Delsarte–Yudin bounds for 112 axes on ℝP⁵ with the softened repulsion 1/(r² + 0.15)^(3/2)

N = 112 undirected axes in ℝ⁶ act as classical particles. Two at an angle θ have the distance r = sin θ. The energy E sums 1/(r² + 0.15)^(3/2) over all 6216 pairs, and E₀ is its minimum.

Bounds are rounded outwards (lower ones down, upper ones up). Gaps come from the printed bounds, and shares of the gap are rounded so that they add up.

With t = cos²θ, a pair has f(t) = 1/(1.15 − t)^(3/2). The zonal polynomials of ℝP⁵ are P₁ = (6t − 1)/5, P₂ = (80t² − 48t + 3)/35, P₃ = (112t³ − 120t² + 30t − 1)/21, P₄ = (2304t⁴ − 3584t³ + 1680t² − 240t + 5)/165, … By the addition theorem, each structure factor S_k = 1 + (1/56) Σ_pairs P_k(t) is a sum of squares. For h = Σ c_k P_k,
E = 6272 c₀ − 56 h(1) + Σ_pairs (f − h) + 56 Σ_(k≥1) c_k S_k,
so E₀ ≥ 6272 c₀ − 56 h(1) if h ≤ f and c₁, c₂, … ≥ 0.

Where should h touch f? The uniform moments are ⟨t^j⟩ = 1/6, 1/16, 1/32, 7/384, … If S₁ to S_m vanished, a particle's 111 partners would have Σ t^j = 112⟨t^j⟩ − 1 = 53/3, 6, 5/2, 25/24, … up to j = m. Rule m, the Gauss or Radau quadrature for these sums, puts w partners at each root t of a polynomial. As f's derivatives are nonnegative, its Hermite interpolant there is an h ≤ f. Each has c_k ≥ 0, and proves E₀ ≥ 56 Σ w f. The last column is the rule's own 1 + Σ w P_(m+1)(t), which no real configuration can make negative. All entries are calculated from the unrounded t and w.
m | polynomial | t (w) | f(t) | lower bound | S_(m+1)
1 | 333t − 53 | 0.159 (111) | 1.014 | 6302 | −7.3
2 | t(53t − 18) | 0 (58.98), 0.340 (52.02) | 0.8109, 1.371 | 6671.4 | −2.5
3 | 130t² − 63t + 3 | 0.054 (79.95), 0.431 (31.05) | 0.8710, 1.641 | 6752.2 | 0.44
At m = 4, the rule has a root outside (0, 1). Rule 3 has S₅ = 3.4, S₆ = −1.0, S₇ = 1.6, S₈ = 1.1, S₉ = 1.1.

For an explicit h of degree 3, round the nodes to 0.05, 0.05, 0.45, 0.45 (doubled where h is tangent). Calculated unrounded and shown to 5 decimals, f's divided differences are
order 0: 0.86678, 0.86678, 1.70747, 1.70747
order 1: 1.18198, 2.10171, 3.65886
order 2: 2.29934, 3.89287
order 3: 3.98384
h = 0.86678 + 1.18198(t − 0.05) + 2.29934(t − 0.05)² + 3.98384(t − 0.05)²(t − 0.45)
= 0.80895 + 1.14128t + 0.10822t² + 3.98384t³
= 1.13042 + 2.25013 P₁ + 1.91477 P₂ + 0.74697 P₃.
Here f − h = (t − 0.05)²(t − 0.45)² f⁽⁴⁾(ξ)/24 ≥ 0, h(1) = 6.0423 and E₀ ≥ 6751.

Rule 3 violates S₆ ≥ 0. Linear programs go further, with h ≤ f proved in interval arithmetic.
degree | k > 3 held at S_k ≈ 0 | nearest shells t (w) with w ≥ 0.01, uncertified | lower bound | next S_k ≤ −0.002 (k ≤ 16) | seconds
6 | 6 | 0 (20.21), 0.08 (61.87), 0.44 (28.92) | 6755.69 | – | 0.03

The best of 959 numerical descents has, numerically, 112 inequivalent sites, with t from 0 to 0.576. Its verified energy gives 6755.69 ≤ E₀ ≤ 6764.81. Random positions average 7196.1, so the correlation energy (the amount that the upper bound saves) is 431.3. Relative to the correlation energy, the gap is 107% at degree 1, 22% at 2, 2.9% at 3 and 2.1% at 6.

Of the remaining gap of 9.12, Σ (f − h) supplies 69.6% (all shares are uncertified, and from unrounded values). Here the trial's pairs are assigned to the relaxed optimum's nearest shell in t:
r | partners, relaxed | partners, trial | share of gap
0.748 | 28.9 | 28.16 | 50.6%
0.959 | 61.9 | 48.88 | 16.4%
1.000 | 20.2 | 33.96 | 2.6%
The S_k supply 30.4%. Forbidding P_k at degree 6 adds the last column to the relative gap. A 0 means zero within the solvers' tolerance.
k | c_k | relaxed S_k | trial S_k | share of gap | loss
1 | 2.23 | 0 | 0.00011 | 0.1% | 347%
2 | 1.87 | 0 | 0.0013 | 1.5% | 94%
3 | 0.712 | 0 | 0.016 | 7.0% | 17%
4 | 0 | 0.67 | 1.0 | 0% | 0
5 | 0 | 2.7 | 2.0 | 0% | 0
6 | 0.0694 | 0 | 0.51 | 21.8% | 0.80%

No slack term can exceed the gap, so a ground state has every r ≥ 0.11 (by interval bounds on the last f − h; the trial's least is 0.651) and S₁ ≤ 9.12/(56c₁) ≤ 0.074.